Which solvable potential comes closest to a linear potential with an exponential centre?

In the continuum in three dimensions, H = −∇² + V(r) (ħ = 1, mass ½), with V(r) = r + 8e^(−3r). With n radial nodes, bound the levels (n = 0, ℓ = 4), (n = 3, ℓ = 0), (n = 0, ℓ = 6) and (n = 2, ℓ = 3) by pointwise comparison with solvable potentials. Errors, in brackets, are relative to the kinetic energy.

Bounds are rounded outwards (lower ones down, upper ones up). Errors and the gap come from the printed numbers.

Let U be V plus the centrifugal term. If U − W ≥ c everywhere, min–max puts each level above c plus W's level, and U − W ≤ c puts it below. Each c is proved in interval arithmetic, for rounded parameters. Only some of the forms tried are listed. On each side the last is the best, leaving aside any that barely improves on a simpler one. Errors are measured from the middle of the node count's interval.

For n = 0, ℓ = 4, U = r + 8e^(−3r) + 20/r², and a validated node count gives 5.79558 < E < 5.79559, with a kinetic energy near 1.93.
- The Coulomb form, W = s(s − 1)/r² − b/r, has the level −b²/(2n + 2s)². With s = 5 and b = 13.5: W = 20/r² − 13.5/r and U − W ≥ 7.348, tightest at r ≈ 3.7. Adding −(13.5/10)² ≈ −1.823 gives E ≥ 5.52 (14%).
- The Pöschl–Teller form, W = α²s(s − 1)/sinh²(αr) − α²b(b + 1) sech²(αr), has the level −α²(b − s − 2n)² if b > s + 2n. With α = 0.14, s = 4.74 and b = 20.7: W = 0.34746096/sinh²(0.14r) − 8.804124 sech²(0.14r) and U − W ≥ 10.7817, tightest at r ≈ 2.9 and 4.6. Adding −(0.14·15.96)² ≈ −4.99254 gives E ≥ 5.7891 (0.34%).
- From below, the search found no gain from moving s away from 5 in the Coulomb form.
- The pseudoharmonic form, W = s(s − 1)/r² + b²r², has the level b(4n + 2s + 1). With s = 5.02 and b = 0.356: W = 20.1804/r² + 0.126736r² and U − W ≤ 1.9612, tightest at r ≈ 4.0. Adding 0.356·11.04 ≈ 3.9302 gives E ≤ 5.892 (5.0%).
- The trigonometric Rosen–Morse form, W = s(s − 1)α²/sin²(αr) − bα cot(αr), has the level −b²/(2n + 2s)² + α²(n + s)² inside a wall at π/α. With α = 0.26, s = 6.37 and b = 14.5: W = 2.31238644/sin²(0.26r) − 3.77 cot(0.26r) and U − W ≤ 4.3596, tightest at r ≈ 2.9 and 4.7. Adding 1.6562² − (14.5/12.74)² ≈ 1.4476 gives E ≤ 5.808 (0.64%).
The gap is 0.98%. This is how far the two best curves lie from U:
r | 2.2 | 2.9 | 3.8 | 4.8 | 5.8
probability inside r | 2% | 14% | 49% | 85% | 98%
Pöschl–Teller, below | 0.0314 | 0.0006 | 0.0021 | 0.0008 | 0.0316
trigonometric Rosen–Morse, above | 0.0521 | 0.0001 | 0.0065 | 0.0016 | 0.0495

For n = 3, ℓ = 0, U = r + 8e^(−3r), and a validated node count gives 6.931 < E < 6.932, with a kinetic energy near 2.19.
- Pöschl–Teller, with α = 0.15, s = 1 and b = 20.1: W = −9.542475 sech²(0.15r) and U − W ≥ 10.646, tightest at r ≈ 1.3 and 6.0. Adding −(0.15·13.1)² ≈ −3.861 gives E ≥ 6.78 (6.9%).
- Trigonometric Rosen–Morse, with α = 0.31, s = 2.72 and b = 8.42: W = 0.44959424/sin²(0.31r) − 2.6102 cot(0.31r) and U − W ≤ 4.736, tightest at r ≈ 1.1 and 6.1. Adding 1.7732² − (8.42/11.44)² ≈ 2.603 gives E ≤ 7.34 (19%).
- Pseudoharmonic, with s = 1.09 and b = 0.317: W = 0.0981/r² + 0.100489r² and U − W ≤ 2.484, tightest at r ≈ 0.27 and 5.0. Adding 0.317·15.18 ≈ 4.812 gives E ≤ 7.30 (17%).

For n = 0, ℓ = 6, U = r + 8e^(−3r) + 42/r², and a validated node count gives 7.15601 < E < 7.15602, with a kinetic energy near 2.38.
- Coulomb, with s = 7 and b = 21.4: W = 42/r² − 21.4/r and U − W ≥ 9.252, tightest at r ≈ 4.6. Adding −(21.4/14)² ≈ −2.337 gives E ≥ 6.91 (10%).
- Pöschl–Teller, with α = 0.11, s = 6.62 and b = 29.9: W = 0.45017324/sinh²(0.11r) − 11.179311 sech²(0.11r) and U − W ≥ 13.70994, tightest at r ≈ 3.7 and 5.7. Adding −(0.11·23.28)² ≈ −6.55770 gives E ≥ 7.1522 (0.16%).
- Pseudoharmonic, with s = 7.01 and b = 0.324: W = 42.1301/r² + 0.104976r² and U − W ≤ 2.3758, tightest at r ≈ 4.8. Adding 0.324·15.02 ≈ 4.8665 gives E ≤ 7.243 (3.7%).
- Trigonometric Rosen–Morse, with α = 0.21, s = 8.82 and b = 22.1: W = 3.04168284/sin²(0.21r) − 4.641 cot(0.21r) and U − W ≤ 5.30344, tightest at r ≈ 5.7. Adding 1.8522² − (22.1/17.64)² ≈ 1.86105 gives E ≤ 7.1645 (0.36%).

For n = 2, ℓ = 3, U = r + 8e^(−3r) + 12/r², and a validated node count gives 7.5130 < E < 7.5131, with a kinetic energy near 2.49.
- Coulomb, with s = 4 and b = 17.3: W = 12/r² − 17.3/r and U − W ≥ 8.318, tightest at r ≈ 4.2. Adding −(17.3/12)² ≈ −2.0784 gives E ≥ 6.23 (52%).
- Pöschl–Teller, with α = 0.13, s = 3.81 and b = 24.1: W = 0.18093309/sinh²(0.13r) − 10.222979 sech²(0.13r) and U − W ≥ 11.9565, tightest at r ≈ 6.1. Adding −(0.13·16.29)² ≈ −4.4847 gives E ≥ 7.471 (1.7%).
- Pseudoharmonic, with s = 4.02 and b = 0.308: W = 12.1404/r² + 0.094864r² and U − W ≤ 2.631, tightest at r ≈ 5.3. Adding 0.308·17.04 ≈ 5.248 gives E ≤ 7.88 (15%).
- Trigonometric Rosen–Morse, with α = 0.25, s = 5.45 and b = 14.5: W = 1.51578125/sin²(0.25r) − 3.625 cot(0.25r) and U − W ≤ 5.0714, tightest at r ≈ 6.3. Adding 1.8625² − (14.5/14.9)² ≈ 2.5219 gives E ≤ 7.594 (3.3%).

By these comparisons, the step from (n = 0, ℓ = 4) up to (n = 3, ℓ = 0) is between 0.97 and 1.52, which proves their order.